Conserved strings in an Ising model with transverse fields on some sites on a graph of six sites and six bonds

Each site has a spin ½ with Pauli matrices X, Y, Z, and a string is a product of these. Find the lowest eigenvalue E₀, and the next, of
  (a) H = −3Z₁Z₂ − Z₂Z₃ − 3Z₂Z₄ − Z₄Z₅ − Z₄Z₆ − 2Z₅Z₆ − X₅
  (b) H = 3Z₁Z₂ + 3Z₂Z₃ + 3Z₂Z₄ + 3Z₄Z₅ + 3Z₄Z₆ + 3Z₅Z₆ − 2X₃
  (c) H = −Z₁Z₂ − Z₂Z₃ + 3Z₂Z₄ + Z₄Z₅ − Z₄Z₆ + 3Z₅Z₆ − 3X₁ − 2X₄

Lower bounds are rounded down. Percentages come from the rounded numbers as printed.

(a) A sum Σ aP of mutually anticommuting strings squares to Σ a², so it is at least −√(Σ a²). Splitting the terms into such groups,
  −X₅ − 2Z₅Z₆ ≥ −√(1 + 4) = −√5
  −3Z₁Z₂ − Z₂Z₃ − 3Z₂Z₄ − Z₄Z₅ − Z₄Z₆ ≥ −9 (term by term)
and E₀ ≥ −9 − √5 ≥ −11.2361.

The independent strings q₁ = Z₁Z₂, q₂ = Z₂Z₃, q₃ = Z₂Z₄ and q₄ = Z₄Z₆ commute with each other and with every term, so each can be set to ±1. Since Z₅Z₆ = q₄·Z₄Z₅, Z₁Z₂ = q₁, Z₂Z₃ = q₂, Z₂Z₄ = q₃, Z₄Z₆ = q₄,
  H = −3q₁ − q₂ − 3q₃ − q₄ + (−1 − 2q₄)Z₄Z₅ − X₅.
Here Z₄Z₅ and X₅ anticommute. In a sector their sum is traceless, and gives a square root with either sign.

Each row is a sector. Its lowest level is the constant, if any, minus the length of each vector of coefficients.
q₁ q₂ q₃ q₄ | constant | coefficients of Z₄Z₅, X₅ | lowest level
+ + + + | −8 | (−3, −1) | −8 − √10 ≈ −11.162
+ + + − | −6 | (1, −1) | −6 − √2 ≈ −7.414
+ + − + | −2 | (−3, −1) | −2 − √10 ≈ −5.162
+ + − − | 0 | (1, −1) | −√2 ≈ −1.414
+ − + + | −6 | (−3, −1) | −6 − √10 ≈ −9.162
+ − + − | −4 | (1, −1) | −4 − √2 ≈ −5.414
+ − − + | 0 | (−3, −1) | −√10 ≈ −3.162
+ − − − | 2 | (1, −1) | 2 − √2 ≈ 0.586
− + + + | −2 | (−3, −1) | −2 − √10 ≈ −5.162
− + + − | 0 | (1, −1) | −√2 ≈ −1.414
− + − + | 4 | (−3, −1) | 4 − √10 ≈ 0.838
− + − − | 6 | (1, −1) | 6 − √2 ≈ 4.586
− − + + | 0 | (−3, −1) | −√10 ≈ −3.162
− − + − | 2 | (1, −1) | 2 − √2 ≈ 0.586
− − − + | 6 | (−3, −1) | 6 − √10 ≈ 2.838
− − − − | 8 | (1, −1) | 8 − √2 ≈ 6.586

Each choice of the q's and of the roots' signs holds two states. So E₀ = −8 − √10 ≈ −11.1623, with two states. The next level is −6 − √10, and the gap is 2. The first bound was 0.66% too low.

(b) Grouping the terms,
  −2X₃ + 3Z₂Z₃ ≥ −√(4 + 9) = −√13
  3Z₁Z₂ + 3Z₂Z₄ + 3Z₄Z₅ + 3Z₄Z₆ + 3Z₅Z₆ ≥ −15 (term by term)
and E₀ ≥ −15 − √13 ≥ −18.6056.

The independent strings q₁ = Z₁Z₂, q₂ = Z₂Z₄, q₃ = Z₄Z₅ and q₄ = Z₄Z₆ commute with each other and with every term, so each can be set to ±1. Since Z₁Z₂ = q₁, Z₂Z₄ = q₂, Z₄Z₅ = q₃, Z₄Z₆ = q₄, Z₅Z₆ = q₃q₄,
  H = 3q₁ + 3q₂ + 3q₃ + 3q₄ + 3q₃q₄ + 3Z₂Z₃ − 2X₃.
Here Z₂Z₃ and X₃ anticommute. In a sector their sum is traceless, and gives a square root with either sign.

q₁ q₂ q₃ q₄ | constant | coefficients of Z₂Z₃, X₃ | lowest level
+ + + + | 15 | (3, −2) | 15 − √13 ≈ 11.394
+ + + − | 3 | (3, −2) | 3 − √13 ≈ −0.606
+ + − + | 3 | (3, −2) | 3 − √13 ≈ −0.606
+ + − − | 3 | (3, −2) | 3 − √13 ≈ −0.606
+ − + + | 9 | (3, −2) | 9 − √13 ≈ 5.394
+ − + − | −3 | (3, −2) | −3 − √13 ≈ −6.606
+ − − + | −3 | (3, −2) | −3 − √13 ≈ −6.606
+ − − − | −3 | (3, −2) | −3 − √13 ≈ −6.606
− + + + | 9 | (3, −2) | 9 − √13 ≈ 5.394
− + + − | −3 | (3, −2) | −3 − √13 ≈ −6.606
− + − + | −3 | (3, −2) | −3 − √13 ≈ −6.606
− + − − | −3 | (3, −2) | −3 − √13 ≈ −6.606
− − + + | 3 | (3, −2) | 3 − √13 ≈ −0.606
− − + − | −9 | (3, −2) | −9 − √13 ≈ −12.606
− − − + | −9 | (3, −2) | −9 − √13 ≈ −12.606
− − − − | −9 | (3, −2) | −9 − √13 ≈ −12.606

Each choice of the q's and of the roots' signs holds two states. So E₀ = −9 − √13 ≈ −12.6056, with six states. The next level is −3 − √13, and the gap is 6. The first bound was 48% too low.

(c) Grouping the terms,
  −3X₁ − Z₁Z₂ ≥ −√(9 + 1) = −√10
  −2X₄ + 3Z₂Z₄ ≥ −√(4 + 9) = −√13
  −Z₂Z₃ + Z₄Z₅ − Z₄Z₆ + 3Z₅Z₆ ≥ −6 (term by term)
and E₀ ≥ −6 − √10 − √13 ≥ −12.7679.

The independent strings q₁ = Z₂Z₃, q₂ = Z₂Z₅ and q₃ = Z₂Z₆ commute with each other and with every term, so each can be set to ±1. Since Z₄Z₅ = q₂·Z₂Z₄, Z₄Z₆ = q₃·Z₂Z₄, Z₂Z₃ = q₁, Z₅Z₆ = q₂q₃,
  H = −q₁ + 3q₂q₃ − Z₁Z₂ − 3X₁ + (3 + q₂ − q₃)Z₂Z₄ − 2X₄.
Here Z₁Z₂ and X₁ anticommute, and Z₂Z₄ and X₄ anticommute, while the two groups commute. In a sector both groups and their product are traceless, so each gives a square root with either sign.

q₁ q₂ q₃ | constant | coefficients of Z₁Z₂, X₁ | coefficients of Z₂Z₄, X₄ | lowest level
+ + + | 2 | (−1, −3) | (3, −2) | 2 − √10 − √13 ≈ −4.768
+ + − | −4 | (−1, −3) | (5, −2) | −4 − √10 − √29 ≈ −12.547
+ − + | −4 | (−1, −3) | (1, −2) | −4 − √5 − √10 ≈ −9.398
+ − − | 2 | (−1, −3) | (3, −2) | 2 − √10 − √13 ≈ −4.768
− + + | 4 | (−1, −3) | (3, −2) | 4 − √10 − √13 ≈ −2.768
− + − | −2 | (−1, −3) | (5, −2) | −2 − √10 − √29 ≈ −10.547
− − + | −2 | (−1, −3) | (1, −2) | −2 − √5 − √10 ≈ −7.398
− − − | 4 | (−1, −3) | (3, −2) | 4 − √10 − √13 ≈ −2.768

Each choice of the q's and of the roots' signs holds two states. So E₀ = −4 − √10 − √29 ≈ −12.5474, with two states. The next level is −2 − √10 − √29, and the gap is 2. The first bound was 1.8% too low.